Weighted clusters for the mixed-spin (1, 1/2) Heisenberg model on a bond-depleted checkerboard lattice, J = (1, 1, 1, 1)

Spins 1 (A sites) and 1/2 (B sites) sit on an infinite checkerboard lattice with 1/3 of its bonds removed. Its 2D cell has eight sites (A1 to A4, B1 to B4), and B4(−1,0) is B4 shifted by (−1,0) cells. Each cell's 16 bonds form four symmetry classes:
class 1, J₁ = 1: A1–B4(−1,0), A2–B2(0,1), A3–B3(1,0), A4–B1(0,−1) (making dimers)
class 2, J₂ = 1: A1–A2, A1–A4, A2–A3, A3–A4 (making squares)
class 3, J₃ = 1: A1–B3, A2–B1, A3–B4, A4–B2 (making dimers)
class 4, J₄ = 1: A1–B1, A2–B4, A3–B2, A4–B3 (making dimers)
H = Σ J Sᵢ·Sⱼ counts each bond once, with ħ = 1. Bound the ground-state energy per site, e.

Bounds are rounded outwards (lower ones down, upper ones up). Unless stated otherwise, gaps and percentages come from the printed numbers.

Let c₁, c₂, c₃, c₄ be the means of ⟨S·S⟩ over each class. Then e = 0.5 c₁ + 0.5 c₂ + 0.5 c₃ + 0.5 c₄. Adding angular momenta shows c₁ ≥ −1 on a bond and c₂ + c₃ + c₄ ≥ −2 on a triangle (B1, A1, A2). Multiplying by 0.5 and 0.5 and summing gives e ≥ −1.5000.

Any state bounds e from above. These repeat a unit along the given cell vectors, perhaps with commuting or disjoint gates on top, so that interval arithmetic can evaluate them on the infinite lattice.
optimized unit | repeated by | e ≤
24 unentangled spins | (1,1) (1,−2) | −0.8014
24 spins with 48 commuting gates exp(−iθSᶻSᶻ), one a bond, in local axes | (1,1) (1,−2) | −1.0065
three 8-site clusters | (1,1) (1,−2) | −0.9688
two 8-site clusters joined by eight 2-site gates | (1,0) (0,2) | −1.0632

For Anderson's cluster bound, spread one cell's total couplings, 4 for c₁, 4 for c₂, 4 for c₃ and 4 for c₄, over the matching terms in a cluster, to make an operator W. Averaged over its symmetry copies, ⟨W⟩ = 8e in the ground state, so e ≥ λ/8 for its lowest eigenvalue λ. The weights can be tuned, and other terms added with weights that cancel over equivalent places, since neither changes that average. These are six of 50 clusters tried with tuned weights, each the best trade-off of bound and simplicity in its size range, except IV, picked as a weaker contrast:
I, a triangle with two of its seven neighbours: A1, A2, B1, B4(−1,0), B2(0,1)
II, A1 with its five neighbours and one further site: A1, A4, B3, A2, B1, B4(−1,0), B1(0,−1)
III, A1 with its five neighbours and two further sites: A1, A4, B3, A2, B1, B4(−1,0), A3(−1,0), B2(0,1)
IV, a square with four of its six neighbours: A1, B3, A3(−1,0), B4(−1,0), A4, A2(−1,0), B1, B2(−1,0)
V, a class-2 square with seven of its eight neighbours: A1, A2, A3, A4, B1, B2, B3, B4, B1(0,−1), B2(0,1), B3(1,0)
VI, a class-2 square with its eight neighbours: A1, A2, A3, A4, B1, B2, B3, B4, B1(0,−1), B2(0,1), B3(1,0), B4(−1,0)

The table has certified lower bounds on e, with the number of free weights in brackets. The gap is from a row's best bound to the best trial state's energy, relative to that energy's magnitude, 1.0632.
cluster | sites | bonds by class | equal weights | tuned weights | added pair terms | added four-site terms | gap | seconds
I | 5 | 2+1+1+1 | −1.3580 | −1.3580 (1) | none free | none free | 28% | 0.1
II | 7 | 2+2+2+2 | −1.3141 | −1.1987 (4) | −1.1966 (7) | −1.1920 (10) | 12% | 0.3
III | 8 | 3+2+3+2 | −1.3483 | −1.1955 (6) | −1.1935 (9) | −1.1902 (12) | 12% | 0.5
IV | 8 | 2+2+2+4 | −1.4440 | −1.3560 (1) | none free | none free | 28% | 0.2
V | 11 | 3+4+4+4 | −1.1939 | −1.1735 (11) | −1.1696 (41) | not run | 10% | 7
VI | 12 | 4+4+4+4 | −1.1684 | none free | none free | not run | 9.9% | 1
The 7 sites of II beat the 8 of IV by 0.164.

Number the sites of V from 1 to 11. Each row's terms share its weight evenly.
for | terms | equal weight | mean in a ground state of that W | tuned weight
c₁ | 2–10 | 4/3 | −0.900 | 1.18
c₁ | 3–11 | 4/3 | −0.874 | 1.63
c₁ | 4–9 | 4/3 | −0.900 | 1.19
c₂ | 1–2 | 1 | −0.966 | 0.64
c₂ | 1–4 | 1 | −0.966 | 0.64
c₂ | 2–3 | 1 | −1.003 | 1.36
c₂ | 3–4 | 1 | −1.003 | 1.36
c₃ | 1–7 | 1 | −0.594 | 0.49
c₃ | 2–5 | 1 | 0.007 | 0.74
c₃ | 3–8 | 1 | −0.238 | 1.42
c₃ | 4–6 | 1 | −0.199 | 1.35
c₄ | 1–5 | 1 | −0.594 | 0.49
c₄ | 2–8 | 1 | −0.199 | 1.35
c₄ | 3–6 | 1 | −0.238 | 1.42
c₄ | 4–7 | 1 | 0.007 | 0.74
Equal weights let c₄ be −0.594 on 1–5 but 0.007 on the equivalent 4–7. Tuning gives these two terms the weights 0.49 and 0.74, and both means become −0.251 in a mixture of the tuned W's lowest states. For total Sᶻ = 1/2, 3/2, 5/2, 7/2, 9/2, W's lowest levels are −9.3874, −9.3408, −9.1586, −7.5797, −5.0576, and no other sector goes below the least of them. With these rounded weights, interval Cholesky factorization proves W ≥ −9.3874, so e ≥ −1.1735.

That optimum still tells apart operators that the lattice makes equivalent. Added terms equalize the sets (a), (b) and (c) in turn, each the best of up to four tried, using eight of the 30 further free weights.
set | added terms | mean just before its turn | weight
(a) | S·S on 1–11 | −0.333 | −0.16
(a) | S·S on 2–9 | −0.232 | 0.063
(a) | S·S on 4–10 | −0.232 | 0.097
(b) | S·S on 1–6 | 0.167 | −0.058
(b) | S·S on 2–7 | 0.138 | −0.282
(b) | S·S on 3–5 | 0.194 | 0.149
(b) | S·S on 4–8 | 0.166 | 0.191
(c) | S·S on 5–7 | −0.020 | −0.226
(c) | S·S on 5–8 | 0.018 | −0.017
(c) | S·S on 6–7 | 0.017 | 0.045
(c) | S·S on 6–8 | 0.001 | 0.198
The 15 earlier weights are now 1.158, 1.534, 1.308, 0.587, 0.674, 1.337, 1.402, 0.5, 0.757, 1.345, 1.398, 0.394, 1.153, 1.476, 0.977. With this rounding, W ≥ −9.3699, so e ≥ −1.1713, a gain of 0.0022. With unrounded weights, the three steps bring 58%, 28% and 14% of the gain. The table's −1.1696 comes from a separate certificate, with all 41 free weights tuned to seven decimals.

The best lower bound is the table's entry for VI with equal weights, whose certificate isn't printed. So −1.1684 ≤ e ≤ −1.0632, which is 0.2618 to 0.3670 below the unentangled state's −0.8014. Diagonalizing 8 sites with periods (1,0) (0,1) gives an uncertified −1.1254.
uncertified mean | optimum of cluster VI | best trial state | difference × coefficient in e
c₁ | −0.8377 | −0.7390 | 0.0494
c₂ | −1.0138 | −1.1084 | −0.0473
c₃ | −0.2425 | −0.5775 | −0.1675
c₄ | −0.2425 | 0.2984 | 0.2705
The last column adds up to 0.1051, which differs from cluster VI's gap of 0.1052 owing to rounding.

Retuning cluster V, without added terms, at other values of J₂ gives these bounds, beside its uncertified means:
J₂ | e ≥ | c₁ | c₂ | c₃ | c₄
0.25 | −1.0850 | −0.98 | 0.45 | −0.65 | −0.65
0.5 | −1.0469 | −0.97 | 0.13 | −0.59 | −0.59
0.75 | −1.0697 | −0.90 | −0.49 | −0.44 | −0.44
1.25 | −1.3072 | −0.81 | −1.13 | −0.20 | −0.20
1.5 | −1.4536 | −0.77 | −1.21 | −0.16 | −0.16
2 | −1.7697 | −0.70 | −1.31 | −0.11 | −0.11
Used as a trial state at another J₂, the original ground state has energy e + (0.5 c₂)(J₂ − 1), which can't be below that row's bound. Since e ≤ −1.0632, J₂ = 2 gives c₂ ≥ (−1.7697 + 1.0632)/0.5 ≥ −1.413 and J₂ = 0.5 gives c₂ ≤ (−1.0469 + 1.0632)/(−0.25) ≤ −0.065.